At which order in the interaction does each density-matrix bound fail? Cyanogen bromide (BrCN), (8e, 8o)

The model geometry is linear, with these bond lengths in Å: C–Br 1.78; C–N 1.16. H is the Coulomb Hamiltonian of 8 electrons in the 8 active orbitals of a ¹A₁ CASSCF/def2-SVP solution, with 20 inner orbitals (11 a₁, 1 a₂, 4 b₁, 4 b₂) kept full. The orbitals listed are the canonical Hartree–Fock orbitals of this H. This finite model is defined by its integrals in double precision, and its lower bounds say nothing about the continuum.

Orbitals (C2v labels; main atomic weights):
1 (a₁): σ(C–N); N 2p 53%, C 2s 33%
2 (a₁): σ(C–Br); Br 4p 46%, C 2p 37%
3 (b₁), 4 (b₂): π(C–N); N 2p 53%, C 2p 46%
5 (a₁): σ*(C–Br); Br 4p 44%, C 2s 33%
6 (b₁), 7 (b₂): π*(C–N); C 2p 50%, N 2p 46%
8 (a₁): σ*(C–N); C 2p 30%, N 2p 23%, N 2s 20%

The determinant Φ with occupations |22220000⟩ lies at −2664.3011 hartree. E is H's lowest singlet eigenvalue, in millihartree (mEh) from there, and −E will be called the correlation energy. Now let F be Φ's Fock operator and H(λ) = F + λ(H − F), with integrals again in double precision. E(λ) is its lowest singlet eigenvalue minus ⟨Φ|H(λ)|Φ⟩. How do the lower bounds on E(λ)/λ² depend on λ?

Energy bounds are rounded outwards (lower ones down, upper ones up). The gaps and percentages that follow come from the printed numbers.

⟨H⟩ is linear in the one- and two-electron density matrices (the moments), so its minimum under conditions that every state obeys is a lower bound, here certified in interval arithmetic. The minimizing moments are called the optimum. With annihilators a, occupations n = a†a and their total N, ⟨B†B⟩ ≥ 0 for any linear combination B of monomials aa (D), a†a† (Q) or a†a (G). For aaa (T1) or a†aa (T2), the three-electron terms cancel in ⟨B†B + BB†⟩ ≥ 0. The moments are spin-invariant, and obey the sum rules ⟨X(N − 8)⟩ = ⟨XS_z⟩ = 0 for X = 1 or a†a.

The orbital energies are −969, −739, −502, −502, 283, 329, 329, 1178 mEh. As λ → 0, E/λ² tends to the MP2 energy. In it, moving electrons i,j → a,b gives −c(x² + y² − xy)/Δ, with the repulsion integrals x = (i,a|j,b) and y = (i,b|j,a), the rise Δ in orbital energies, and c = 1, 2 or 4 orderings of the indices. The largest terms are:
3,4 → 6,7: (3,6|4,7) = −134 and (3,7|4,6) = −16, so −4×(134² + 16² − 134×16)/1662 = −38.7
3,3 → 6,6: (3,6|3,6) = 166, so −166²/1662 = −16.6
4,4 → 7,7: (4,7|4,7) = 166, so −166²/1662 = −16.6
1,4 → 7,8: (1,7|4,8) = 26 and (1,8|4,7) = 107, so −4×(26² + 107² − 26×107)/2978 = −12.5
1,3 → 6,8: (1,6|3,8) = −26 and (1,8|3,6) = −107, so −4×(26² + 107² − 26×107)/2978 = −12.5
2,2 → 5,5: (2,5|2,5) = 122, so −122²/2044 = −7.3
2,3 → 6,8: (2,6|3,8) = 1 and (2,8|3,6) = 65, so −4×(1² + 65² − 1×65)/2748 = −6.1
From unrounded integrals, all terms add up to −141.47 (uncertified).

Bounds on E/λ², from above by the numerically exact full-CI state Ψ, with each gap as a share of that correlation energy. Pauli caps each spin orbital at one electron, and – was not solved.
λ | weight of Φ | upper | D+Pauli | DQ | DG | DQG | DQG+T1 | DQG+T1+T2
1/32 | 0.99993 | −141.394 | −42507 (29963%) | −755 (434%) | −153.03 (8.2%) | −147.81 (4.5%) | −142.777 (0.98%) | –
1/16 | 0.99973 | −141.329 | −22172 (15588%) | −758 (436%) | −153.09 (8.3%) | −147.84 (4.6%) | −142.732 (0.99%) | –
1/8 | 0.9989 | −141.2394 | −11990 (8389%) | −764 (441%) | −153.27 (8.5%) | −147.99 (4.8%) | −142.706 (1.0%) | −141.2432 (0.0027%)
1/4 | 0.9957 | −141.2278 | −6875 (4768%) | −778 (451%) | −153.93 (9.0%) | −148.56 (5.2%) | −142.917 (1.2%) | −141.2521 (0.017%)
1/2 | 0.9823 | −142.0097 | −4282 (2915%) | −819 (477%) | −156.49 (10%) | −150.95 (6.3%) | −144.50 (1.8%) | −142.1633 (0.11%)
1 | 0.918 | −148.504 | −2953 (1888%) | −950 (540%) | −168.6 (14%) | −162.48 (9.4%) | −154.04 (3.7%) | −149.464 (0.65%)
2 | 0.170 | −238.06 | −2112 (787%) | −1471 (518%) | −261.8 (10%) | −257.07 (8.0%) | −246.68 (3.6%) | −240.19 (0.89%)
−1/2 | 0.9822 | −144.0349 | −5706 (3862%) | −733 (409%) | −155.29 (7.8%) | −150.61 (4.6%) | −146.59 (1.8%) | −144.1567 (0.085%)
−1 | 0.927 | −148.067 | −3536 (2288%) | −766 (417%) | −162.66 (9.9%) | −158.46 (7.0%) | −155.02 (4.7%) | −148.942 (0.59%)
seconds at λ = 1 | – | – | 0.05 | 0.07 | 0.1 | 0.1 | 0.2 | 1.4

If a gap in E goes as λᵖ, then doubling λ multiplies the gap in E/λ² by 2ᵖ⁻².
conditions | λ | p
D+Pauli | 1/32 to 1/16 | 2 + log₂(22030.671/42365.606) = 1.1
DQ | 1/32 to 1/16 | 2 + log₂(616.671/613.606) = 2.0
DG | 1/32 to 1/16 | 2 + log₂(11.761/11.636) = 2.0
DQG | 1/32 to 1/16 | 2 + log₂(6.511/6.416) = 2.0
DQG+T1 | 1/32 to 1/16 | 2 + log₂(1.403/1.383) = 2.0
DQG+T1+T2 | 1/8 to 1/4 | 2 + log₂(0.0243/0.0038) = 4.7
To judge by these couplings: D+Pauli fails already at first order; DQ, DG, DQG and DQG+T1 get the second-order (MP2) term wrong; DQG+T1+T2 has an error that falls much faster than λ².

An eigenvalue is the least value of a condition's mean square over B with coefficients of norm 1. These are uncertified, like the moments below (– if above −10⁻⁵).
λ | 1/8 | 1/4 | 1/2 | 1 | 2 | −1/2 | −1
G at the DQ optimum | −0.051 | −0.19 | −0.64 | −1.8 | −3.0 | −0.46 | −1.3
T1 at the DQG optimum | −0.00006 | −0.00028 | −0.0014 | −0.0075 | −0.054 | −0.00071 | −0.0025
T2 at the DQG optimum | −0.00010 | −0.00044 | −0.0020 | −0.010 | −0.10 | −0.0011 | −0.0048

At λ = 1/4, the DQ optimum violates G, for example on orbital 2 [σ(C–Br)]. For B = a†₂↑a₂↓, B†B = (1−n₂↑)n₂↓ = n₂↓ − n₂↑n₂↓ has the rounded mean 0.000 in Ψ, but −0.004 in that optimum.

At λ = 1/4, the DQG optimum violates T1, for example on orbitals 2 [σ(C–Br)], 5 [σ*(C–Br)] and 8 [σ*(C–N)]. For B = a₈↑a₅↓a₂↑ (braces are anticommutators), {B†, B} = n₂↑n₅↓n₈↑ + (1−n₂↑)(1−n₅↓)(1−n₈↑) = 1 − n₂↑ − n₅↓ − n₈↑ + n₂↑n₅↓ + n₂↑n₈↑ + n₅↓n₈↑ has the mean 0.00007 in Ψ, but −0.00005 in that optimum.

At λ = 1/4, the DQG optimum violates T2, for example on orbitals 2 [σ(C–Br)], 3 [π(C–N)], 6 [π*(C–N)] and 8 [σ*(C–N)]. Take B₁ = a†₂↓a₈↑a₃↓ and B₂ = a†₂↓a₆↓a₂↑.
rounded mean of | Ψ | DQG
{B₁†, B₁} = (1−n₂↓)n₃↓n₈↑ + n₂↓(1−n₃↓)(1−n₈↑) = n₂↓ − n₂↓n₃↓ − n₂↓n₈↑ + n₃↓n₈↑ | 0.00153 | 0.00148
{B₂†, B₂} = n₂↑(1−n₂↓)n₆↓ + (1−n₂↑)n₂↓(1−n₆↓) | 0.00019 | 0.00007
{B₁†, B₂} = [(1−n₂↓) + n₂↓]a†₃↓a†₈↑a₆↓a₂↑ = a†₃↓a†₈↑a₆↓a₂↑ | −0.00042 | −0.00048
In the last column the cross term's size exceeds the Cauchy–Schwarz limit √(0.00148×0.00007) = 0.00032. For B = B₁ + 3B₂, ⟨B†B + BB†⟩ = 0.00148 + 9×0.00007 − 6×0.00048 = −0.00077, against 0.00072 in Ψ.

At λ = 2, the DQ optimum violates G, for example on orbitals 5 [σ*(C–Br)] and 8 [σ*(C–N)]. For B = a†₅↑a₈↓, B†B = (1−n₅↑)n₈↓ = n₈↓ − n₅↑n₈↓ has the mean 0.058 in Ψ, but −1.144 in that optimum.

At λ = −1, the DG optimum violates Q, for example on orbitals 3 [π(C–N)] and 6 [π*(C–N)]. Take B₁ = a†₆↑a†₆↓ and B₂ = a†₃↑a†₃↓.
rounded mean of | Ψ | DG
B₁†B₁ = (1−n₆↑)(1−n₆↓) = 1 − n₆↑ − n₆↓ + n₆↑n₆↓ | 0.9525 | 0.9483
B₂†B₂ = (1−n₃↑)(1−n₃↓) = 1 − n₃↑ − n₃↓ + n₃↑n₃↓ | 0.0095 | 0.0105
B₁†B₂ = a₆↓a₆↑a†₃↑a†₃↓ = a†₃↑a†₃↓a₆↓a₆↑ | 0.0931 | 0.1053
In the last column the cross term's size exceeds the Cauchy–Schwarz limit √(0.9483×0.0105) = 0.0998. For B = B₁ − 8B₂, ⟨B†B⟩ = 0.9483 + 64×0.0105 − 16×0.1053 = −0.0645, against 0.0709 in Ψ.

The DQ gap is 40 times the DG gap with repulsion (λ = 1), and 42 times it with attraction (λ = −1).